The head of the 3 ← 0 band of ¹¹²Cd³⁵Cl

For the ²Σ⁺ state of ¹¹²Cd³⁵Cl, with electron spin ignored, let ρ = r/(2.353 Å) > 0 be the scaled bond length and z = 1 − 1/ρ. At rotational quantum number J, in cm⁻¹,

H_J = 0.1143(−d²/dρ² + J(J + 1)/ρ²) + V, V = 231600z² − 308000z³ − 100000z⁴ − 2420000z⁵ + 16000000z⁶.

The constant B = 0.1143 belongs to the reduced mass 26.643 u. V was fitted to CCSD(T)/def2-TZVPP energies from 2.16 to 2.77 Å (rms error 2 cm⁻¹ about its unrounded minimum) and made to keep a single well outside that range; the rounded numbers define H_J.

Its eigenvalues are E(v, J), v = 0, 1, …. The R branch has lines R(J) = E(3, J + 1) − E(0, J). Find a J at which they stop rising and turn back, and prove it. All claims are about this model, not about experiment.

Bounds, including derived ones, are rounded outwards (lower ones down, upper ones up). Widths come from the rounded bounds, not all of which are printed.

An uncertified grid solution has rotational constants B₀ = 0.114017 and B₃ = 0.112279. With m = J + 1 the lines are then near 961.23 + 0.226296m − 0.001738m², highest at J ≈ 64.1. The centrifugal term −4Dm³, with D = 0.1143²/231600 = 5.64×10⁻⁸, moves this to 63.3, and the grid's own lines peak at J = 63. A proof needs opposite signs for

R(63) − R(62) = E(3, 64) − E(3, 63) − E(0, 63) + E(0, 62),
R(64) − R(63) = E(3, 65) − E(3, 64) − E(0, 64) + E(0, 63).

Upper bounds alone decide neither. Sharp lower bounds up to v = 3 need a rough one on v = 4. Sturm's theorem gives V ≥ 173000(z − 0.002)² − 3 on z < 1. This Kratzer potential has the exact levels 173000·0.998²·(1 − g/n²) − 3, with g = 173000/0.1143 = 1513560.80 and n = v + ½ + √(g + (J + ½)²). Hence E(4, 62) ≥ 1689.3 (n = 1236.355127), E(4, 63) ≥ 1703.4 (n = 1236.406269), E(4, 64) ≥ 1717.8 (n = 1236.458220) and E(4, 65) ≥ 1732.3 (n = 1236.510980).

At J = 64, the 4 functions ρ^(1406 + k) exp(−1395ρ), k = 0, 1, 2, 3, have Ritz values θ = 635.7337, 956.3744, 1274.5475, 1590.2988, rounded up. The residuals (H − θᵢ)φᵢ of the Ritz vectors have the Gram matrix

G ≈ [3.00488, −17.9117, 2.22651, 1.12309; −17.9117, 108.294, −30.8266, 13.3350; 2.22651, −30.8266, 280.098, −79.9035; 1.12309, 13.3350, −79.9035, 557.754].

The distances to 1717.8 are d = 1082.07, 761.426, 443.253, 127.501. Lehmann's lower bounds are the eigenvalues of the matrix form of Temple's formula,

θᵢδᵢⱼ − Gᵢⱼ/√(dᵢdⱼ) ≈ [635.7309, 0.0197, −0.0032, −0.0030; 0.0197, 956.2321, 0.0531, −0.0428; −0.0032, 0.0531, 1273.9155, 0.3361; −0.0030, −0.0428, 0.3361, 1585.9243],

namely E(0, 64) ≥ 635.7308, E(1, 64) ≥ 956.2320, E(2, 64) ≥ 1273.9151 and E(3, 64) ≥ 1585.9246.

The table's first two rows take their upper bounds from ρ^1406 to ρ^1409, times exp(−1395ρ), and each later row adds one power at either end. Widths of enclosures are relative to 2B = 0.2286, the spacing of lines near the band's origin. Bounds that are not printed are kept to 7 decimals. Lehmann's times leave out optimizing the Kratzer potential and the exponents.

lower bounds | width of E(0, 64) | width of E(3, 64) | R(63) − R(62) | R(64) − R(63) | time
Kratzer | 11800% | 65100% | [−176, 176] | [−176, 176] | 200 ms
Lehmann, 4 functions | 1.3% | 1910% | [−4.4, 4.4] | [−4.4, 4.4] | 20 ms
Lehmann, 6 functions | 0.0030% | 1870% | [−4.3, 4.3] | [−4.3, 4.3] | 30 ms
Lehmann, 8 functions | 4.4×10⁻⁵% | 3.9% | [−0.007, 0.012] | [−0.011, 0.008] | 30 ms
Lehmann, 10 functions | 4.4×10⁻⁵% | 0.043% | [0.00229, 0.00248] | [−0.00131, −0.00109] | 40 ms
Lehmann, 12 functions | 4.4×10⁻⁵% | 0.0040% | [0.002380, 0.002400] | [−0.001204, −0.001185] | 50 ms
Lehmann, 14 functions | 4.4×10⁻⁵% | 8.7×10⁻⁵% | [0.0023898, 0.0023904] | [−0.0011945, −0.0011939] | 60 ms

Both signs are first decided with 10 functions. The last row gives

J | E(0, J) | E(3, J + 1) | R(J)
62 | [606.8868738, 606.8868739] | [1575.4067693, 1575.4067695] | [968.5198954, 968.5198957]
63 | [621.1964415, 621.1964416] | [1589.7187271, 1589.7187273] | [968.5222855, 968.5222858]
64 | [635.7313044, 635.7313045] | [1604.2523958, 1604.2523960] | [968.5210913, 968.5210916]

So the R branch of ¹¹²Cd³⁵Cl turns back at J = 63, about 7.29 cm⁻¹ above the band's origin. The rigid estimate 64.1 is 1 line too late, and the corrected one, 63.3, names the right line.

Gaps and ratios use the printed bounds unless stated. Intermediate decimals and uncertified values are each rounded from full precision, but the formula for the lines and both estimates of J use the printed constants.